Ising model on the ABC-stacked kagome lattice, with J₁, J₂ and J₄

The infinite ABC-stacked kagome lattice has sites (3,0,0), (1,1,0), (0,1,1), repeated with periods (2,0,1), (0,2,−1) and (−2,2,1), with metric R² = x² + xy + y² + 4z². Each site has a spin σ = ±1, and H = Σ J σᵢσⱼ, counting each pair once, with couplings labelled by symmetry class.

class | R² | example | pairs per site
1 | 3 | (3,0,0) to (1,1,0) | 2
2 | 5 | (1,1,0) to (0,1,1) | 2
4 | 9 | (3,0,0) to (0,3,0) | 2

Bound the ground-state energy per site, E₀, for (J₁, J₂, J₄) = (−3, −1, 2), (4, 4, −1), (3, −2, −1) and (3, 1, −2).

With spatial averages C = ⟨σᵢσⱼ⟩, the energy per site is E = 2J₁C₁ + 2J₂C₂ + 2J₄C₄. An inequality that holds in every state of a small cluster can be averaged over all the cluster's symmetry images. That makes it a linear constraint on these moments in any configuration, periodic or not. Below, a, b, c, … are the values on a cluster's sites, in order, and brackets give the classes of their pairs. Each step adds a constraint that the last optimum violates, and minimizes E again. The steps were picked from a wider search, with the final certificate known.

For (−3, −1, 2), E = −6C₁ − 2C₂ + 4C₄. Term by term, E ≥ −12 at the moments (C₁, C₂, C₄) = (1, 1, −1).
On the triangle a (3,0,0), b (1,1,0), c (0,3,0) [ab, bc in class 1; ac in 4], ⟨(a−b+c)²⟩ = 3 − 4C₁ + 2C₄ ≥ 1, as the sum is odd, so L₁ = 1 − 2C₁ + C₄ ≥ 0. It was −2 at the last optimum; now linear programming gives E ≥ −6 at (0, 1, −1).
On the triangle a (1,1,0), b (0,1,1), c (1,2,1) [bc in 1; ab, ac in 2], (b+c−a)² ≥ 1 gives L₂ = 1 + C₁ − 2C₂ ≥ 0. It was −1; now E ≥ −5 at (0, 1/2, −1).
On (1,−2,0), (−2,1,0), (1,1,0) [all pairs in class 4], (a+b+c)² ≥ 1 gives L₃ = 1 + 3C₄ ≥ 0. It was −2; now E ≥ −14/3 at (1/3, 2/3, −1/3).
The certificate is E + 14/3 = (7/2)L₁ + L₂ + (1/6)L₃, in which no term is negative. From above, a search of periodic cells suggests σ = −1 only where 2x + y − z ≡ 0, 1 mod 4 (12-site cell). Per cell 8 of 24, 4 of 24 and 16 of 24 pairs are antiparallel, which matches the optimum, so E₀ = −14/3.
Relative to the ordering energy (a uniformly random configuration’s energy minus this one’s), 14/3, the gap went 157%, 29%, 7.1%, 0, and dropping one constraint reopens it to 100% (L₁), 14% (L₂) or 7.1% (L₃). For general couplings the multipliers are (−2J₁ − J₂)/2 on L₁, −J₂ on L₂ and (2J₁ + J₂ + 4J₄)/6 on L₃. Varying J₄ alone, the proof holds for J₄ ≥ 7/4. Below 7/4 the structure is beaten by σ = +1 everywhere, with moments (1, 1, 1).

For (4, 4, −1), E = 8C₁ + 8C₂ − 2C₄. With L₁ to L₃, E ≥ −18 at (−1, −1, 1).
On the sites of L₂, (a+b+c)² ≥ 1 gives L₄ = 1 + C₁ + 2C₂ ≥ 0. It was −2; now E ≥ −10 at (−1, 0, 1).
On (2,−1,0), (3,0,0), (1,1,0) [all pairs in class 1], (a+b+c)² ≥ 1 gives L₅ = 1 + 3C₁ ≥ 0. It was −2; now E ≥ −22/3 at (−1/3, −1/3, 1).
On a (3,0,0), b (1,1,0), c (−1,2,0), d (0,3,0), e (0,1,1), f (3,1,1), g (1,2,1), k (−1,3,1), add these lines, whose means follow the arrows:
  2(bd + eg) + bc + cd + ek + gk → 8C₁
  4af + 2(be + bg + dg) + ce + dk → 12C₂
  −4(ad + ef) → −8C₄
  bk + cg − 2de → 0, in a further class 3′, with R² = 8
Over 2⁸ states the least sum is −12, so L₆ = 3 + 2C₁ + 3C₂ − 2C₄ ≥ 0. It was −2/3; now E ≥ −20/3 at (−1/3, −1/3, 2/3).
The certificate is E + 20/3 = (5/2)L₄ + (7/6)L₅ + L₆. Take σ = −1 only at (1,−2,0), (−1,−1,0), (1,1,0), (1,4,0), (0,1,1), (−1,3,1), (0,−1,2), (1,−2,3), (1,1,3), (0,3,3), (1,4,3), (0,1,4), with periods (2,0,−2), (4,0,2), (−4,8,0) (24-site cell). Per cell 32 of 48, 32 of 48 and 8 of 48 pairs are antiparallel, which matches the optimum, so E₀ = −20/3.
Relative to the ordering energy, 20/3, the gap went 170%, 50%, 10%, 0, and dropping one constraint reopens it to 50% (L₄), 35% (L₅) or 10% (L₆). As C₂ = −1/3 + (1/2)L₄ − (1/6)L₅, any configuration within ε of E₀ has −1/3 − (1/7)ε ≤ C₂ ≤ −1/3 + (1/5)ε.

For (3, −2, −1), E = 6C₁ − 4C₂ − 2C₄. With L₁ to L₆, E ≥ −16/3 at (−1/3, 1/3, 1).
On the sites of L₆, add:
  2(bd + eg) + bc + cd + ek + gk → 8C₁
  −(ce + dk) − 2(be + bg + dg) − 4af → −12C₂
  −4(ad + ef) → −8C₄
  2de − (bk + cg) → 0, in class 3′
Over 2⁸ states the least sum is −12, so L₇ = 3 + 2C₁ − 3C₂ − 2C₄ ≥ 0. It was −2/3; now E ≥ −14/3 at (−1/3, 1/3, 2/3).
The certificate is E + 14/3 = (1/2)L₂ + (7/6)L₅ + L₇. Take σ = +1 only where y + 4z ≡ 0, 2, 5 mod 8 (12-site cell). Per cell 16 of 24, 8 of 24 and 4 of 24 pairs are antiparallel, which matches the optimum, so E₀ = −14/3.
Relative to the ordering energy, 14/3, the gap went 14%, 0, and dropping one constraint reopens it to 14% (L₂), 50% (L₅) or 14% (L₇). The simpler choice of σ = +1 only where y ≡ 0 mod 3 (9-site cell) has moments (−1/3, 1/9, 1), so the certificate's nonzero term is L₂ = 4/9, and it lies (1/2)·(4/9) = 2/9 above the lower bound.

For (3, 1, −2), E = 6C₁ + 2C₂ − 4C₄. With L₁ to L₇, E ≥ −56/9 at (−1/3, −1/9, 1).
The certificate is E + 56/9 = (14/9)L₅ + (2/3)L₆ + (8/3)(1 − C₄). Take σ = −1 only where 2x − z ≡ 0, 1, 2 mod 6 (18-site cell). Per cell 24 of 36, 20 of 36 and 0 of 36 pairs are antiparallel, which matches the optimum, so E₀ = −56/9.
Relative to the ordering energy, 56/9, dropping one constraint reopens the gap to 29% (L₅) or 7.1% (L₆). For general couplings the multipliers are (6J₁ − 4J₂)/9 on L₅, 2J₂/3 on L₆ and (−4J₂ − 6J₄)/3 on (1 − C₄). Varying J₂ alone, the proof holds for 0 ≤ J₂ ≤ 3. Below 0 the structure is beaten by σ = +1 only where y ≡ 0 mod 3 (9-site cell), with moments (−1/3, 1/9, 1). Above 3 it is beaten by σ = −1 only at (1,−2,0), (−1,−1,0), (1,1,0), (1,4,0), (0,1,1), (−1,3,1), (0,−1,2), (1,−2,3), (1,1,3), (0,3,3), (1,4,3), (0,1,4), with periods (2,0,−2), (4,0,2), (−4,8,0) (24-site cell), with moments (−1/3, −1/3, 2/3).

The searches whose results were kept took 0.5 s.